Weighted cluster bounds for the t–Jz model on the square lattice at n = 2/5

Spin-½ electrons move on an infinite two-dimensional lattice, and the operators c are projected so that no site is doubly occupied. The bond vectors, in the lattice basis, are (1,0), (0,1). Each site has four bonds.

  H = Σ_bonds [−t T_ij + Jz(Sᶻ_i Sᶻ_j − (1/4) n_i n_j)],

with T_ij = Σ_σ (c†_iσ c_jσ + h.c.), n_i = n_i↑ + n_i↓ and S_i the spin at i. Here t = 1 and Jz = 2. There are n = 2/5 electrons per site, with any magnetization, and e is the ground-state energy per site. How well do clusters of 2 to 10 sites bound e from below?

Bounds are rounded outwards (lower ones down, upper ones up), and a tiny safety margin can shift even round values. Unless stated otherwise, gaps and percentages come from the printed numbers.

Single bonds. First write H as a sum of two-site operators h.
  2 per cell: h = −T_12 + 2 Sᶻ_1 Sᶻ_2 − 0.5 n_1 n_2. With N = 0 to 2 electrons the lowest levels are 0, −1 and −1.
A bond holds N = 4/5 on average, and the cheapest mixture has N = 0 and 1, with weights 1/5 and 4/5, so e ≥ 2 × [1/5 × (0) + 4/5 × (−1)] = −1.6000.

Upper bounds come from trial states. Uncorrelated sites, filled at random, have energy −0.16. A Fermi sea with one fixed spin direction on each site (a net spin of 0.20 per site) gives e ≤ −0.9123. Separate strips holding 7/8 of the bonds, in matrix-product states of bond dimension 120, give e ≤ −1.0013. A gap is the distance from a lower bound to −1.0013, relative to the energy −0.16 + 1.0013 = 0.8413 gained over the uncorrelated sites.

Anderson's clusters. Averaging a ground state over the lattice's symmetries keeps its energy and gives equivalent terms equal means. So if a cluster operator h has the same total coefficient, for each type of term, as one cell of H − μ Σ n_i, then e − 0.4μ = ⟨h⟩, which is at least the lowest level λ of h over all sectors of particle number and Sᶻ. Each bound has its own best μ, and a cluster's means refer to a mixture of the lowest states of h with the right density. The table gives the lower bound on e when each total is shared equally, and when the shares are optimized. Sites are named by position, so 10 is the site at (1,0).
row | sites | shape | bonds | largest sector | equal weights | optimized | gap | seconds
(a) | 00 01 10 | path | 2 | 6 | −1.5314 | −1.4793 | 57% | <0.1
(b) | 00 01 10 11 | 4-ring | 4 | 12 | −1.4117 | −1.4117 | 49% | <0.1
(c) | 00 01 02 11 | star | 3 | 12 | −1.4866 | −1.4088 | 48% | 0.1
(d) | 00 01 02 10 11 | 4-ring, one dangling site | 5 | 30 | −1.4688 | −1.4088 | 48% | 0.1
(e) | 01 10 11 12 21 | star | 4 | 30 | −1.5001 | −1.4001 | 47% | <0.1
(f) | 00 01 02 10 11 12 | two 4-rings | 7 | 90 | −1.3305 | −1.3072 | 36% | 0.2
(g) | 01 02 10 11 12 21 | 4-ring, two dangling sites | 6 | 90 | −1.3946 | −1.3166 | 37% | 0.2
(h) | 00 01 02 10 11 12 21 | two 4-rings, one dangling site | 8 | 210 | −1.3110 | −1.2463 | 29% | 0.7
(i) | 00 01 02 10 11 12 20 21 | three 4-rings | 10 | 560 | −1.2738 | −1.2284 | 27% | 2
(j) | 01 02 10 11 12 13 21 22 | two 4-rings, two dangling sites | 9 | 560 | −1.3117 | −1.2119 | 25% | 1
(k) | 00 01 02 10 11 12 20 21 22 | four 4-rings | 12 | 1680 | −1.2530 | −1.2087 | 25% | 3
(l) | 01 02 03 10 11 12 13 21 22 | three 4-rings, one dangling site | 11 | 1680 | −1.2854 | −1.2041 | 24% | 9
(m) | 01 02 03 10 11 12 13 21 22 23 | four 4-rings, one dangling site | 13 | 4200 | −1.2804 | −1.1939 | 23% | 22
(n) | 01 02 10 11 12 13 20 21 22 31 | three 4-rings, two dangling sites | 12 | 4200 | −1.3020 | −1.1915 | 23% | 17
With equal weights (d), (e), (j), (l), (m) and (n) each lose to some smaller cluster. Optimized, (h) with 7 sites beats every equal-weight row. At equal size, optimized (c) beats (b), (e) beats (d), (j) beats (i), (l) beats (k) and (n) beats (m) despite having fewer bonds.

Number the sites as listed, from 1. Row (a) has bonds 12 13. Its optimized weights, at μ = −2.14, round to
  h = −2(T_12 + T_13)/2 + 4(Sᶻ_1 Sᶻ_2 + Sᶻ_1 Sᶻ_3)/2 − (n_1 n_2 + n_1 n_3)/2 + 1.24 n_1 + 0.9(n_2 + n_3)/2.
With 0, 1, 2, … electrons the lowest levels are about 0.00, −0.623, −0.623, 0.14. The proved minimum gives e ≥ −0.6234 − 2.14 × 0.4 = −1.4794. A separate certificate, not shown, has less rounded coefficients, and its own minimum over all particle numbers gives −1.4793.

Row (e) has bonds 13 23 34 35. Its optimized weights, at μ = −1.01, round to
  h = −2(T_13 + T_23 + T_34 + T_35)/4 + 4(Sᶻ_1 Sᶻ_3 + Sᶻ_2 Sᶻ_3 + Sᶻ_3 Sᶻ_4 + Sᶻ_3 Sᶻ_5)/4 − (n_1 n_3 + n_2 n_3 + n_3 n_4 + n_3 n_5)/4 + 0.01(n_1 + n_2 + n_4 + n_5)/4 + n_3.
The levels are about 0.00, −0.62, −0.996, −0.994, −0.991, −0.990. The proved minimum gives e ≥ −0.9961 − 1.01 × 0.4 = −1.4001.

Row (f) has bonds 12 14 23 25 36 45 56. Its optimized weights, at μ = −1.42, round to
  h = −1.38(T_12 + T_23 + T_45 + T_56)/4 − 0.2(T_14 + T_36)/2 − 0.42 T_25 + 3.01(Sᶻ_1 Sᶻ_2 + Sᶻ_2 Sᶻ_3 + Sᶻ_4 Sᶻ_5 + Sᶻ_5 Sᶻ_6)/4 + 0.04(Sᶻ_1 Sᶻ_4 + Sᶻ_3 Sᶻ_6)/2 + 0.95 Sᶻ_2 Sᶻ_5 − 0.86(n_1 n_2 + n_2 n_3 + n_4 n_5 + n_5 n_6)/4 + 0.07(n_1 n_4 + n_3 n_6)/2 − 0.21 n_2 n_5 + 0.32(n_1 + n_3 + n_4 + n_6)/4 + 1.1(n_2 + n_5)/2.
The levels are about 0.00, −0.44, −0.739, −0.739, −0.740, −0.61, −0.58. The proved minimum gives e ≥ −0.7405 − 1.42 × 0.4 = −1.3085. A separate certificate with less rounded coefficients gives −1.3072.

Row (k) has bonds 12 14 23 25 36 45 47 56 58 69 78 89. In its certificate, at μ = −1.91, h is the sum over rows of the coefficient times the average of the operators.
operators | equal share | mean at equal shares (uncertified) | optimized coefficient, rounded
T_ij, total −2:
  T_12, T_14, T_23, T_36, T_47, T_69, T_78, T_89 | 2/3 | 0.53 | −0.88
  T_25, T_45, T_56, T_58 | 1/3 | 0.48 | −1.12
Sᶻ_i Sᶻ_j, total 4:
  Sᶻ_1 Sᶻ_2, Sᶻ_1 Sᶻ_4, Sᶻ_2 Sᶻ_3, Sᶻ_3 Sᶻ_6, Sᶻ_4 Sᶻ_7, Sᶻ_6 Sᶻ_9, Sᶻ_7 Sᶻ_8, Sᶻ_8 Sᶻ_9 | 2/3 | −0.03 | 0.77
  Sᶻ_2 Sᶻ_5, Sᶻ_4 Sᶻ_5, Sᶻ_5 Sᶻ_6, Sᶻ_5 Sᶻ_8 | 1/3 | −0.02 | 3.23
n_i n_j, total −1:
  n_1 n_2, n_1 n_4, n_2 n_3, n_3 n_6, n_4 n_7, n_6 n_9, n_7 n_8, n_8 n_9 | 2/3 | 0.11 | −0.46
  n_2 n_5, n_4 n_5, n_5 n_6, n_5 n_8 | 1/3 | 0.16 | −0.54
n_i, total 1.91:
  n_1, n_3, n_7, n_9 | 4/9 | 0.35 | 0.39
  n_2, n_4, n_6, n_8 | 4/9 | 0.44 | 0.9
  n_5 | 1/9 | 0.45 | 0.62
The levels are about 0.00, −0.26, −0.445, −0.440, −0.445, −0.38, −0.31, −0.20, −0.13, −0.09. The proved minimum gives e ≥ −0.4452 − 1.91 × 0.4 = −1.2092. A separate certificate with less rounded coefficients gives −1.2087. Equal weights let ⟨n_5⟩ exceed ⟨n_1⟩ by 0.10, and the optimum brings both to about 0.40.

Reweighting (k) gains 0.0443, or 18% of its gap at equal weights. By the unrounded bounds of separate runs, reweighting only n_i gives 20% of that gain, only T_ij gives 13%, only n_i n_j gives 12% and only Sᶻ_i Sᶻ_j gives 6%. Reweighting all but n_i gives 77%, all but T_ij gives 65%, all but n_i n_j gives 99% and all but Sᶻ_i Sᶻ_j gives 75%.

The gap 0.2074 of (k) splits among the terms of H by the difference of their uncertified means:
term | coefficient per site | mean in the bound | in the best trial state | part of the gap
T_ij | −2 | 0.5019 | 0.4008 | 0.202
Sᶻ_i Sᶻ_j | 4 | −0.0211 | −0.0174 | 0.015
n_i n_j | −1 | 0.1205 | 0.1304 | −0.010

Result: −1.1915 ≤ e ≤ −1.0013, a gap of 23%. The lower bound comes from row (n), by a separate certificate that is not shown. The best mean-field energy found, −0.9123, is too high by 0.0890 to 0.2792.